Free fermions in disguise: an open chain of seven spins with multi-spin terms

Each site has a spin ½ with Pauli matrices X, Y, Z, and a string is a product of these. Enclose the lowest eigenvalue E₀ of
  (a) H = −2X₁ − 2Z₁X₂ − 2Z₁Z₂X₃ − 2Z₂Z₃X₄ − Z₃Z₄X₅ − 2Z₅X₆ − 2Z₅Z₆X₇
  (b) H = −X₁ − Z₁X₂ − Z₁Z₂X₃ − Z₂Z₃X₄ − Z₃Z₄X₅ − Z₅X₆ − Z₅Z₆X₇
  (c) H = −X₁ − Z₁X₂ − 2Z₁Z₂X₃ − Z₂Z₃X₄ − 2Z₃Z₄X₅ − 2Z₅X₆ − 2Z₅Z₆X₇
  (d) H = −2X₁ − Z₁X₂ − Z₁Z₂X₃ − Z₂Z₃X₄ − 2Z₃Z₄X₅ − 2Z₅X₆ − Z₅Z₆X₇

Bounds, including intermediate ones, are rounded outwards (lower ones down, upper ones up). Percentages come from the rounded numbers as printed.

(a) A sum Σ aP of mutually anticommuting strings squares to Σ a², so it is at least −√(Σ a²). Splitting the terms into such groups,
  −2Z₁X₂ − 2Z₁Z₂X₃ − 2Z₂Z₃X₄ ≥ −√(4 + 4 + 4) = −2√3
  −Z₃Z₄X₅ − 2Z₅X₆ − 2Z₅Z₆X₇ ≥ −√(1 + 4 + 4) = −3
  −2X₁ ≥ −2
and E₀ ≥ −5 − 2√3 ≥ −8.4642.

Among earlier terms, the j-th anticommutes with just those from number k on, where k = 1, 1, 2, 3, 5, 5 for j = 2 to 7. As k never falls, the anticommutation graph is a unit interval graph, with no claw and no chordless cycle beyond triangles. By the theorem of Fendley and of Elman, Chapman and Flammia, the levels are then all the sums Σ ±ε, where the 1/ε² are the roots of Q(u), the sum over commuting subsets of terms of Π(−u·coefficient²). Let Qⱼ be Q for the first j terms. A subset either omits the j-th term or omits its neighbours. From Q₀ = 1,
  Q₁ = Q₀ − 4uQ₀ = 1 − 4u
  Q₂ = Q₁ − 4uQ₀ = 1 − 8u
  Q₃ = Q₂ − 4uQ₀ = 1 − 12u
  Q₄ = Q₃ − 4uQ₁ = 1 − 16u + 16u²
  Q₅ = Q₄ − uQ₂ = 1 − 17u + 24u²
  Q₆ = Q₅ − 4uQ₄ = 1 − 21u + 88u² − 64u³
  Q₇ = Q₆ − 4uQ₄ = 1 − 25u + 152u² − 128u³
So x = ε² is a root of x³ − 25x² + 152x − 128 = (x − 16)(x − 8)(x − 1):
  ε² = 16, so ε = 4
  ε² = 8, so ε = 2√2
  ε² = 1, so ε = 1

Hence E₀ = −5 − 2√2 ≈ −7.8284, with a gap of at least 2 to the next distinct level. Numerically (uncertified) E₀ ≈ −7.8284, so the first bound was 8.1% too low.

(b) Grouping the terms,
  −Z₁X₂ − Z₁Z₂X₃ − Z₂Z₃X₄ ≥ −√(1 + 1 + 1) = −√3
  −Z₃Z₄X₅ − Z₅X₆ − Z₅Z₆X₇ ≥ −√(1 + 1 + 1) = −√3
  −X₁ ≥ −1
and E₀ ≥ −1 − 2√3 ≥ −4.4642.

From Q₀ = 1,
  Q₁ = Q₀ − uQ₀ = 1 − u
  Q₂ = Q₁ − uQ₀ = 1 − 2u
  Q₃ = Q₂ − uQ₀ = 1 − 3u
  Q₄ = Q₃ − uQ₁ = 1 − 4u + u²
  Q₅ = Q₄ − uQ₂ = 1 − 5u + 3u²
  Q₆ = Q₅ − uQ₄ = 1 − 6u + 7u² − u³
  Q₇ = Q₆ − uQ₄ = 1 − 7u + 11u² − 2u³
So x = ε² is a root of x³ − 7x² + 11x − 2 = (x − 2)(x² − 5x + 1):
  ε² = 2, so ε = √2
  ε² = 5/2 − √21/2, so 0.456 < ε < 0.457
  ε² = 5/2 + √21/2, so 2.188 < ε < 2.189

Hence E₀ ≥ −0.457 − √2 − 2.189 = −1323/500 − √2 ≥ −4.061 and E₀ ≤ −4.058, with a gap of at least 0.912 to the next distinct level. Numerically E₀ ≈ −4.0600, so the first bound was 10% too low.

(c) Grouping the terms,
  −Z₁X₂ − 2Z₁Z₂X₃ − Z₂Z₃X₄ ≥ −√(1 + 4 + 1) = −√6
  −2Z₃Z₄X₅ − 2Z₅X₆ − 2Z₅Z₆X₇ ≥ −√(4 + 4 + 4) = −2√3
  −X₁ ≥ −1
and E₀ ≥ −1 − 2√3 − √6 ≥ −6.9136.

From Q₀ = 1,
  Q₁ = Q₀ − uQ₀ = 1 − u
  Q₂ = Q₁ − uQ₀ = 1 − 2u
  Q₃ = Q₂ − 4uQ₀ = 1 − 6u
  Q₄ = Q₃ − uQ₁ = 1 − 7u + u²
  Q₅ = Q₄ − 4uQ₂ = 1 − 11u + 9u²
  Q₆ = Q₅ − 4uQ₄ = 1 − 15u + 37u² − 4u³
  Q₇ = Q₆ − 4uQ₄ = 1 − 19u + 65u² − 8u³
So x = ε² is a root of x³ − 19x² + 65x − 8:
  0.35 < ε < 0.36, where it goes from about −0.32 to 0.11
  2.07 < ε < 2.08, where it goes from about 0.34 to −1.4
  3.81 < ε < 3.82, where it goes from about −9.3 to 2.0

Hence E₀ ≥ −0.36 − 2.08 − 3.82 = −6.26 and E₀ ≤ −6.230, with a gap of at least 0.7 to the next distinct level. Numerically E₀ ≈ −6.2477, so the first bound was 11% too low.

(d) Grouping the terms,
  −2X₁ − Z₁X₂ − Z₁Z₂X₃ ≥ −√(4 + 1 + 1) = −√6
  −2Z₃Z₄X₅ − 2Z₅X₆ − Z₅Z₆X₇ ≥ −√(4 + 4 + 1) = −3
  −Z₂Z₃X₄ ≥ −1
and E₀ ≥ −4 − √6 ≥ −6.4495.

From Q₀ = 1,
  Q₁ = Q₀ − 4uQ₀ = 1 − 4u
  Q₂ = Q₁ − uQ₀ = 1 − 5u
  Q₃ = Q₂ − uQ₀ = 1 − 6u
  Q₄ = Q₃ − uQ₁ = 1 − 7u + 4u²
  Q₅ = Q₄ − 4uQ₂ = 1 − 11u + 24u²
  Q₆ = Q₅ − 4uQ₄ = 1 − 15u + 52u² − 16u³
  Q₇ = Q₆ − uQ₄ = 1 − 16u + 59u² − 20u³
So x = ε² is a root of x³ − 16x² + 59x − 20 = (x − 5)(x² − 11x + 4):
  ε² = 5, so ε = √5
  ε² = 11/2 − √105/2, so 0.613 < ε < 0.614
  ε² = 11/2 + √105/2, so 3.259 < ε < 3.26

Hence E₀ ≥ −0.614 − √5 − 3.26 = −1937/500 − √5 ≥ −6.111 and E₀ ≤ −6.108, with a gap of at least 1.226 to the next distinct level. Numerically E₀ ≈ −6.1091, so the first bound was 5.6% too low.